One electron on the bare nuclei of C₃H₇NO (SMILES NC1COC1)

The 12 nuclei of C₃H₇NO are fixed by this idealized Z-matrix, in bohr and degrees:
N1
C2 N1 2.8
C3 C2 2.9 N1 110
O4 C3 2.75 C2 91 N1 −95
C5 O4 2.75 C3 90 C2 −15
H6 N1 1.95 C2 114 C3 −70
H7 N1 1.95 C2 113 C3 50
H8 C2 2.05 N1 116 H6 65
H9 C3 2.05 C2 115 N1 150
H10 C3 2.05 C2 117 N1 20
H11 C5 2.05 C2 117 N1 −20
H12 C5 2.05 C2 115 N1 −150
One nonrelativistic electron in ℝ³ has H = −½Δ − Σ Zᵢ/rᵢ in atomic units. We enclose the deepest levels of this ion, C₃H₇NO³⁹⁺.

Bounds are rounded outwards (lower ones down, upper ones up). Percentages come from the printed numbers.

Near a nucleus Z, the other 11 attract by Φ + U₁ + U₂ + …, where the multipole Uₗ has the angular mean square (Mₗrˡ)²/(2l+1), so M₁ is the field. Its 1s level should be near e = −Z²/2 − Φ. Distances are shown rounded, but all sums use them unrounded.
N1: Φ = 6/2.8 + 2×6/4.67 + 8/5.57 + 2×1/1.95 + 1/4.13 + 2×1/6.42 + 1/4.91 + 1/4.92 ≈ 8.135, so e ≈ −32.635. The fields, 0.77 from C2, 0.28 from C3, 0.27 from C5, 0.26 from H6 and 7 more, combine to M₁ = 1.46; M₂ = 0.320 and M₃ = 0.186.
C2: Φ = 7/2.8 + 6/2.9 + 8/4.03 + 6/2.90 + 1/4.01 + 1/3.99 + 1/2.05 + 2×1/4.20 + 2×1/4.24 ≈ 10.558, so e ≈ −28.558. The fields, 0.89 from N1, 0.71 from C5, 0.71 from C3, 0.49 from O4 and 7 more, combine to M₁ = 1.33; M₂ = 0.258 and M₃ = 0.254.
C3: Φ = 7/4.67 + 6/2.9 + 8/2.75 + 6/3.89 + 1/5.32 + 1/5.01 + 1/4.23 + 2×1/2.05 + 1/5.55 + 1/5.08 ≈ 9.996, so e ≈ −27.996. The fields, 1.1 from O4, 0.71 from C2, 0.40 from C5, 0.32 from N1 and 7 more, combine to M₁ = 1.65; M₂ = 0.298 and M₃ = 0.243.
O4: Φ = 7/5.57 + 6/4.03 + 2×6/2.75 + 1/6.86 + 1/5.22 + 1/5.69 + 1/4.000 + 2×1/3.99 + 1/4.001 ≈ 8.624, so e ≈ −40.624. The fields, 0.79 from C3, 0.79 from C5, 0.37 from C2, 0.23 from N1 and 7 more, combine to M₁ = 1.86; M₂ = 0.355 and M₃ = 0.145.
C5: Φ = 7/4.67 + 6/2.90 + 6/3.89 + 8/2.75 + 1/6.39 + 1/4.90 + 1/4.22 + 1/5.08 + 1/5.55 + 2×1/2.05 ≈ 9.969, so e ≈ −27.969. The fields, 1.1 from O4, 0.71 from C2, 0.40 from C3, 0.32 from N1 and 7 more, combine to M₁ = 1.66; M₂ = 0.299 and M₃ = 0.243.

Cutting space into disjoint balls and their exterior, with Neumann conditions, lowers every level. For a nucleus alone in a ball of radius d, the slopes of hydrogen's regular s and p solutions at Zd give floors, in units of Z²: O (d = 0.7) has its first two levels above −0.503×64 and −0.181×64; N (d = 0.8) has its first two levels above −0.503×49 and −0.181×49; C (d = 0.9) has its first two levels above −0.504×36 and −0.183×36; H (d = 0.6) has no level under −2.557. In O4's ball the others attract by at most Σ Z/(distance − 0.7) ≈ 7/4.87 + 6/3.33 + 2×6/2.05 + 1/6.16 + 1/4.52 + 1/4.99 + 2×1/3.30 + 2×1/3.29, which rounds up to 10.9. The exterior's potential is harmonic, so it is lowest on some ball's surface. For each ball, here are that attraction, the floors under its first two levels, and the floor under the potential on its surface.
ball | others | first | second | surface
N1 | 10.7 | −35.4 | −19.6 | −19.5
C2 | 15.0 | −33.2 | −21.6 | −21.7
C3, C5 | 14.2 | −32.4 | −20.8 | −20.9
O4 | 10.9 | −43.1 | −22.5 | −22.4
H7 (the worst H) | 12.9 | −15.5 | – | −14.6
So at most 5 levels lie under ρ = −22.5, set by O4's second level, and the ground energy is at least −43.1, against −800 for the united atom.

With that count, Temple's lower bound lies about σ²/(−22.5 − e) under the energy of a trial function with variance σ². A plain 1s has σ² ≈ M₁²/Z² + 9M₂²/2Z⁴ + 45M₃²/Z⁶. The factor 1 + Σ Uₗ(1/(lZ²) + r/((l+1)Z)), over l ≤ L, cancels those multipoles and gains about 9M₁²/4Z⁴ + 15M₂²/2Z⁶ + 525M₃²/8Z⁸.
N1: σ² ≈ 1.46²/49 + 0.320²/534 + 0.186²/2614 ≈ 0.044, and with every remainder bounded it is at most 0.044, costing 0.044/10.1 = 0.0044. Polarizing gains 0.0020 + 6.5×10⁻⁶ + 3.9×10⁻⁷, and leaves σ² ≤ 0.00033, 5.2×10⁻⁵, 3.5×10⁻⁵ for L = 1, 2, 3.
C2: σ² ≈ 1.33²/36 + 0.258²/288 + 0.254²/1037 ≈ 0.049, and with every remainder bounded it is at most 0.050, costing 0.050/6.06 = 0.0083. Polarizing gains 0.0031 + 1.1×10⁻⁵ + 2.5×10⁻⁶, and leaves σ² ≤ 0.00043, 0.00016, 8.4×10⁻⁵ for L = 1, 2, 3.
C3: σ² ≈ 1.65²/36 + 0.298²/288 + 0.243²/1037 ≈ 0.076, and with every remainder bounded it is at most 0.077, costing 0.077/5.50 = 0.014. Polarizing gains 0.0047 + 1.4×10⁻⁵ + 2.3×10⁻⁶, and leaves σ² ≤ 0.00085, 0.00028, 0.00021 for L = 1, 2, 3.
O4: σ² ≈ 1.86²/64 + 0.355²/910 + 0.145²/5825 ≈ 0.054, and with every remainder bounded it is at most 0.055, costing 0.055/18.1 = 0.0030. Polarizing gains 0.0019 + 3.6×10⁻⁶ + 8.2×10⁻⁸, and leaves σ² ≤ 0.00023, 3.1×10⁻⁵, 2.7×10⁻⁵ for L = 1, 2, 3.
C5: σ² ≈ 1.66²/36 + 0.299²/288 + 0.243²/1037 ≈ 0.077, and with every remainder bounded it is at most 0.078, costing 0.078/5.47 = 0.014. Polarizing gains 0.0048 + 1.4×10⁻⁵ + 2.3×10⁻⁶, and leaves σ² ≤ 0.00086, 0.00028, 0.00021 for L = 1, 2, 3.

Lehmann's method treats the 5 functions together: if (H−λ)(H−ρ) is negative on the span of m of them, m levels lie between λ and ρ. Terms between sites are bounded by Cauchy–Schwarz. This and Ritz's upper bounds take 0.6 s of interval arithmetic. The table has each level's enclosure without polarization, its widths before rounding as L grows, and the best enclosure.
level | near | L=0 | widths at L=1, 2, 3 | best | width/Φ
1 | O4 | [−40.6267, −40.6236] | 1×10⁻⁵, 2×10⁻⁶, 1×10⁻⁶ | [−40.625602, −40.625600] | 2×10⁻⁵%
2 | N1 | [−32.6396, −32.6352] | 3×10⁻⁵, 5×10⁻⁶, 3×10⁻⁶ | [−32.637248, −32.637244] | 5×10⁻⁵%
3 | C2 | [−28.5662, −28.5579] | 7×10⁻⁵, 2×10⁻⁵, 1×10⁻⁵ | [−28.56100, −28.56097] | 0.0003%
4 | C3 | [−28.011, −27.996] | 0.0002, 5×10⁻⁵, 3×10⁻⁵ | [−28.00083, −28.00079] | 0.0004%
5 | C5 | [−27.984, −27.969] | 0.0002, 5×10⁻⁵, 3×10⁻⁵ | [−27.97423, −27.97419] | 0.0004%

The C levels spread over at least 0.586, from C2 up to C5. To more digits C5's e is in [−27.9693614, −27.9693613], so level 5 lies between 0.00482 and 0.00487 below it. The balls' −43.1 was 6.1% too low.